Moment hierarchy for the mixed-field Ising antiferromagnet on a 1/3-depleted square lattice, J = (0.5, 1, 1), g = 0.5, h = 0.4

Spins 1/2 with Pauli matrices X, Y, Z sit on an infinite square lattice with 1/3 of its sites removed. Its 2D cell has four sites (A1, A2, B1, B2), and A2(−1,0) is A2 shifted by (−1,0) cells. Each cell's five bonds form three symmetry classes:
class 1, J₁ = 0.5: A1–A2, A1–A2(−1,0) (making chains)
class 2, J₂ = 1: A1–B1, A2–B2(0,−1) (making dimers)
class 3, J₃ = 1: B1–B2 (making dimers)
H = Σ J ZᵢZⱼ − h Σ Xᵢ − g Σ Zᵢ counts each bond once, with g = 0.5 and h = 0.4. Bound the ground-state energy per site, e.

Bounds and proved ranges are rounded outwards (lower ends down, upper ends up), and a tiny safety margin can shift even round values. Gaps and percentages come from the printed numbers.

Let z₁, z₂, z₃ be the means of ⟨ZZ⟩ over each class, x(A), x(B) those of ⟨X⟩ over each letter's sites and m(A), m(B) those of ⟨Z⟩ over each letter's sites. Then e = 0.25 z₁ + 0.5 z₂ + 0.25 z₃ − 0.2 x(A) − 0.2 x(B) − 0.25 m(A) − 0.25 m(B). Squares give a first bound. Products are symmetrized, so that anticommuting strings cancel, and a string outside H is bounded by ±1.
Call A1 site 0 and A2, A2(−1,0), B1 sites 1 to 3, with T₁ = Z₀Z₁+Z₀Z₂, T₂ = Z₀Z₃, T₃ = X₀ and T₄ = Z₀. For V = 2.01 + 0.43 T₁ + T₂ − 0.74 T₃ − 0.48 T₄,
  0 ≤ V² = 4.0401 + 1.7286 T₁ + 4.02 T₂ − 2.9748 T₃ − 1.9296 T₄ + 0.1849 T₁² + 0.86 T₁T₂ − 0.6364 T₁T₃ − 0.4128 T₁T₄ + T₂² − 1.48 T₂T₃ − 0.96 T₂T₄ + 0.5476 T₃² + 0.7104 T₃T₄ + 0.2304 T₄².
On average T₁ = 2z₁, T₂ = z₂, T₃ = x(A), T₄ = m(A), T₁² ≤ 4, T₁T₂ ≤ 2, T₁T₃ = 0, T₁T₄ = 2m(A), T₂² = 1, T₂T₃ = 0, T₂T₄ = m(B), T₃² = 1, T₃T₄ = 0 and T₄² = 1, so 3.4572 z₁ + 4.02 z₂ − 2.9748 x(A) − 2.7552 m(A) − 0.96 m(B) ≥ −8.2777.
Call B1 site 0 and A1, B2 sites 1 to 2, with T₁ = Z₀Z₁, T₂ = Z₀Z₂, T₃ = X₀ and T₄ = Z₀. For V = 2.16 + T₁ + T₂ − 0.8 T₃ − 0.52 T₄,
  0 ≤ V² = 4.6656 + 4.32 T₁ + 4.32 T₂ − 3.456 T₃ − 2.2464 T₄ + T₁² + 2T₁T₂ − 1.6 T₁T₃ − 1.04 T₁T₄ + T₂² − 1.6 T₂T₃ − 1.04 T₂T₄ + 0.64 T₃² + 0.832 T₃T₄ + 0.2704 T₄².
On average T₁ = z₂, T₂ = z₃, T₃ = x(B), T₄ = m(B), T₁² = 1, T₁T₂ ≤ 1, T₁T₃ = 0, T₁T₄ = m(A), T₂² = 1, T₂T₃ = 0, T₂T₄ = m(B), T₃² = 1, T₃T₄ = 0 and T₄² = 1, so 4.32 z₂ + 4.32 z₃ − 3.456 x(B) − 1.04 m(A) − 3.2864 m(B) ≥ −9.576.
Multiplying by 0.06219 and 0.05787 and adding gives e ≥ −1.06896 + R, with the remainder R = 0.035 z₁ − 0.000003 z₂ + 0.000002 z₃ − 0.015 x(A) − 0.000002 x(B) − 0.01847 m(A) − 0.00012 m(B) (rounded away from zero). Since z₁ ≥ −1, z₂ ≤ 1, z₃ ≥ −1, x(A) ≤ 1, x(B) ≤ 1, m(A) ≤ 1 and m(B) ≤ 1, R ≥ −0.0686. So e ≥ −1.1376.

Any state bounds e from above. These repeat a unit along the given cell vectors, perhaps with commuting or disjoint gates on top, so that interval arithmetic can evaluate them on the infinite lattice.
optimized unit | repeated by | e ≤
four unentangled spins | (1,0) (0,1) | −1.0425
four spins with 5 commuting gates exp(−iθSᶻSᶻ), one a bond, in local axes | (1,0) (0,1) | −1.0429
one 16-site cluster | (3,1) (1,−1) | −1.0429
one 16-site cluster joined by two 4-site gates | (2,0) (0,2) | −1.0429

The matrix ⟨P†Q⟩ over any list of operators is positive semidefinite in every state. A ground state averaged over symmetries keeps its energy, so entries can be equated under translations and 4 point operations, and many vanish or coincide by spin symmetries and time reversal. Optimizing over the remaining entries, or moments, is a semidefinite program, whose dual certificate is verified in interval arithmetic. Lists are centred on A1 and B1, with 1 included, and reach is the sum of an operator's sites' distances from the centre, in bonds. For example, with A1, A2, B1, A2(−1,0) as sites 0 to 3, the matrix's real part includes
P \ Q | Z₀ | Z₁ | Z₂ | Z₃ | iY₀
Z₀ | 1 | z₁ | z₂ | z₁ | x(A)
Z₁ | z₁ | 1 | ⟨Z₁Z₂⟩ | ⟨Z₁Z₃⟩ | 0
Z₂ | z₂ | ⟨Z₁Z₂⟩ | 1 | ⟨Z₁Z₂⟩ | 0
Z₃ | z₁ | ⟨Z₁Z₃⟩ | ⟨Z₁Z₂⟩ | 1 | 0
iY₀ | x(A) | 0 | 0 | 0 | 1

rung | operators added (how many at each centre) | moments | e ≥ | relative gap to −1.0429 | seconds
1 | X, Y, Z to reach 1 (12+9); H's own bond strings to reach 1 (3+2) | 39 | −1.0600 | 1.6% | <0.1
2 | X, Y, Z to reach 2 (27+18); H's own bond strings to reach 5 (15+11) | 187 | −1.0525 | 0.92% | <0.1
3 | other Pauli strings on bonds to reach 1 (24+16) | 369 | −1.0442 | 0.12% | 0.1
4 | products of spins two steps apart to reach 2 (72+36) | 913 | −1.0434 | 0.048% | 0.8
5 | three-spin products to reach 2 (81+27) | 1135 | −1.0432 | 0.029% | 2
6 | X, Y, Z to reach 3 (48+36); other Pauli strings on bonds to reach 3 (64+40); three-spin products to reach 3 (216+108) | 4261 | −1.0430 | 0.0096% | 38
Three-spin products live on connected triples.

Starting from rung 5's −1.0432, each group of operators is either dropped or extended by one shell, and the extensions' gains were used to choose rung 6:
operators | e ≥ if dropped | next reach (how many) | moments | e ≥ if extended
X, Y, Z | −1.0432 | 3 (48+36) | 2148 | −1.0431
H's own bond strings | −1.0433 | 7 (25+21) | 1681 | −1.0432
other Pauli strings on bonds | −1.0432 | 3 (64+40) | 2227 | −1.0431
products of spins two steps apart | −1.0434 | not run | – | –
three-spin products | −1.0434 | 3 (216+108) | 2873 | −1.0431

Rung 6 raises the −1.1376 worked out above to −1.0430, with a separate certificate that isn't printed. So −1.0430 ≤ e ≤ −1.0429. Diagonalizing 16 sites with periods (3,1) (1,−1) gives an uncertified −1.0429. Minimizing and maximizing a mean under rung 5 and e ≤ −1.0429 bounds it too.
symmetry-averaged mean | rung 6, uncertified | best trial state | proved range
z₁ | −0.950 | −0.951 | −0.960 to −0.936
z₂ | −0.951 | −0.951 | −0.959 to −0.941
z₃ | −0.951 | −0.951 | not run
x(A) | 0.216 | 0.215 | not run
x(B) | 0.217 | 0.217 | not run
m(A) | 0.011 | 0.011 | not run
m(B) | 0.011 | 0.011 | 0.005 to 0.018
ZZ on A1–B2(0,−1) (2 steps) | 0.950 | not run | 0.939 to 0.957
ZZ on A1–B2 (2 steps) | 0.950 | not run | 0.940 to 0.958
ZZ on A1–B1(1,0) (3 steps) | −0.949 | not run | −0.957 to −0.938
ZZ on A1–B1(0,−1) (3 steps) | −0.949 | not run | not run
ZZ on A1–B2(1,0) (4 steps) | 0.950 | not run | not run

At other values of h, rung 5 and a state with commuting gates, its repeating unit and angles chosen afresh for each row, give these bounds, beside some of the rung's uncertified means:
h | e ≥ | e ≤ | relative gap | x(A) | x(B) | ZZ on A1–B2(0,−1)
0 | −1.0001 | −0.9999 | 0.020% | 0.00 | 0.00 | 1.00
0.2 | −1.0107 | −1.0106 | 0.0099% | 0.11 | 0.11 | 0.99
0.6 | −1.0991 | −1.0973 | 0.16% | 0.34 | 0.34 | 0.87
0.8 | −1.1815 | −1.1750 | 0.55% | 0.48 | 0.48 | 0.74
1.2 | −1.4349 | −1.4075 | 1.9% | 0.77 | 0.76 | 0.36